Anticommuting sets for the transverse-field Ising model on the complete graph of five sites

Each site has a spin ½ with Pauli matrices X, Y, Z, and a string is a product of these. Enclose the lowest eigenvalue E₀ of
  H = −Z₁Z₂ − Z₁Z₃ − Z₁Z₄ − Z₁Z₅ − Z₂Z₃ − Z₂Z₄ − Z₂Z₅ − Z₃Z₄ − Z₃Z₅ − Z₄Z₅ − 3X₁ − 3X₂ − 3X₃ − 3X₄ − 3X₅

Bounds are rounded outwards (lower ones down, upper ones up). Percentages come from the rounded numbers as printed.

Giving each term its own lowest eigenvalue, E₀ ≥ −25. These terms anticommute:
  Z₁Z₂ with X₁, X₂
  Z₁Z₃ with X₁, X₃
  Z₁Z₄ with X₁, X₄
  Z₁Z₅ with X₁, X₅
  Z₂Z₃ with X₂, X₃
  Z₂Z₄ with X₂, X₄
  Z₂Z₅ with X₂, X₅
  Z₃Z₄ with X₃, X₄
  Z₃Z₅ with X₃, X₅
  Z₄Z₅ with X₄, X₅
A sum Σ aP of mutually anticommuting strings squares to Σ a², so it is at least −√(Σ a²). Splitting the terms into such groups,
  −3X₁ − Z₁Z₂ ≥ −√(9 + 1) = −√10
  −3X₂ − Z₂Z₃ ≥ −√(9 + 1) = −√10
  −3X₃ − Z₁Z₃ ≥ −√(9 + 1) = −√10
  −3X₄ − Z₁Z₄ ≥ −√(9 + 1) = −√10
  −3X₅ − Z₁Z₅ ≥ −√(9 + 1) = −√10
  −Z₂Z₄ − Z₃Z₄ − Z₂Z₅ − Z₃Z₅ − Z₄Z₅ ≥ −5 (term by term)
and E₀ ≥ −5 − 5√10 ≥ −20.8114.

Putting a = ⟨P⟩ gives Σ⟨P⟩² ≤ 1 on any such set. These inequalities can be added with weights, even where the sets overlap. The weighted sets
  1 × {Z₁Z₂, X₁}
  1 × {Z₁Z₃, X₁}
  1 × {Z₂Z₃, X₂}
  1 × {Z₁Z₄, X₄}
  1 × {Z₂Z₄, X₂}
  1 × {Z₃Z₄, X₃}
  1 × {Z₁Z₅, X₅}
  1 × {Z₂Z₅, X₅}
  1 × {Z₃Z₅, X₃}
  1 × {Z₄Z₅, X₄}
add up to ⟨Z₁Z₂⟩² + ⟨Z₁Z₃⟩² + ⟨Z₁Z₄⟩² + ⟨Z₁Z₅⟩² + ⟨Z₂Z₃⟩² + ⟨Z₂Z₄⟩² + ⟨Z₂Z₅⟩² + ⟨Z₃Z₄⟩² + ⟨Z₃Z₅⟩² + ⟨Z₄Z₅⟩² + 2⟨X₁⟩² + 2⟨X₂⟩² + 2⟨X₃⟩² + 2⟨X₄⟩² + 2⟨X₅⟩² ≤ 10. By Cauchy–Schwarz, with each squared coupling divided by its coefficient in that sum,
  ⟨H⟩² ≤ 10·(1 + 1 + 1 + 1 + 1 + 1 + 1 + 1 + 1 + 1 + 9/2 + 9/2 + 9/2 + 9/2 + 9/2) = 325,
so E₀ ≥ −5√13 ≥ −18.0278.

For an upper bound, take these blocks side by side (unnormalized, with Z = 1 on ↑):
  |↑↑↑⟩ + |↑↑↓⟩ + |↑↓↑⟩ + 2|↑↓↓⟩ + |↓↑↑⟩ + 2|↓↑↓⟩ + 2|↓↓↑⟩ + 5|↓↓↓⟩ on sites 1, 2 and 5, with ⟨X₁⟩ = ⟨X₂⟩ = ⟨X₅⟩ = 30/41, ⟨Z₁⟩ = ⟨Z₂⟩ = ⟨Z₅⟩ = −27/41, ⟨Z₁Z₂⟩ = ⟨Z₁Z₅⟩ = ⟨Z₂Z₅⟩ = 21/41
  |↑↑⟩ + 2|↑↓⟩ + 2|↓↑⟩ + 5|↓↓⟩ on sites 3 and 4, with ⟨X₃⟩ = ⟨X₄⟩ = 12/17, ⟨Z₃⟩ = ⟨Z₄⟩ = −12/17, ⟨Z₃Z₄⟩ = 9/17
A term's mean is the product of its parts' means in the blocks. This gives ⟨H⟩ = −21/41 − (−27/41)·(−12/17) − (−27/41)·(−12/17) − 21/41 − (−27/41)·(−12/17) − (−27/41)·(−12/17) − 21/41 − 9/17 − (−12/17)·(−27/41) − (−12/17)·(−27/41) − 3·(30/41) − 3·(30/41) − 3·(12/17) − 3·(12/17) − 3·(30/41) ≤ −15.6757.

Hence −18.0278 ≤ E₀ ≤ −15.6757, a gap of 15% of the trial energy's depth below the spectrum's mean (at 0). Numerically (uncertified) E₀ ≈ −16.5007, so the lower bound has 65% of the slack. In the numerical ground state the sets have Σ⟨P⟩² ≈ 0.86, 0.86, 0.86, 0.86, 0.86, 0.86, 0.86, 0.86, 0.86, 0.86. Equality in the bound would need, among other things, ⟨Z₁Z₂⟩ ≈ 0.55, ⟨Z₁Z₃⟩ ≈ 0.55 and ⟨Z₁Z₄⟩ ≈ 0.55, where that state has 0.39, 0.39 and 0.39.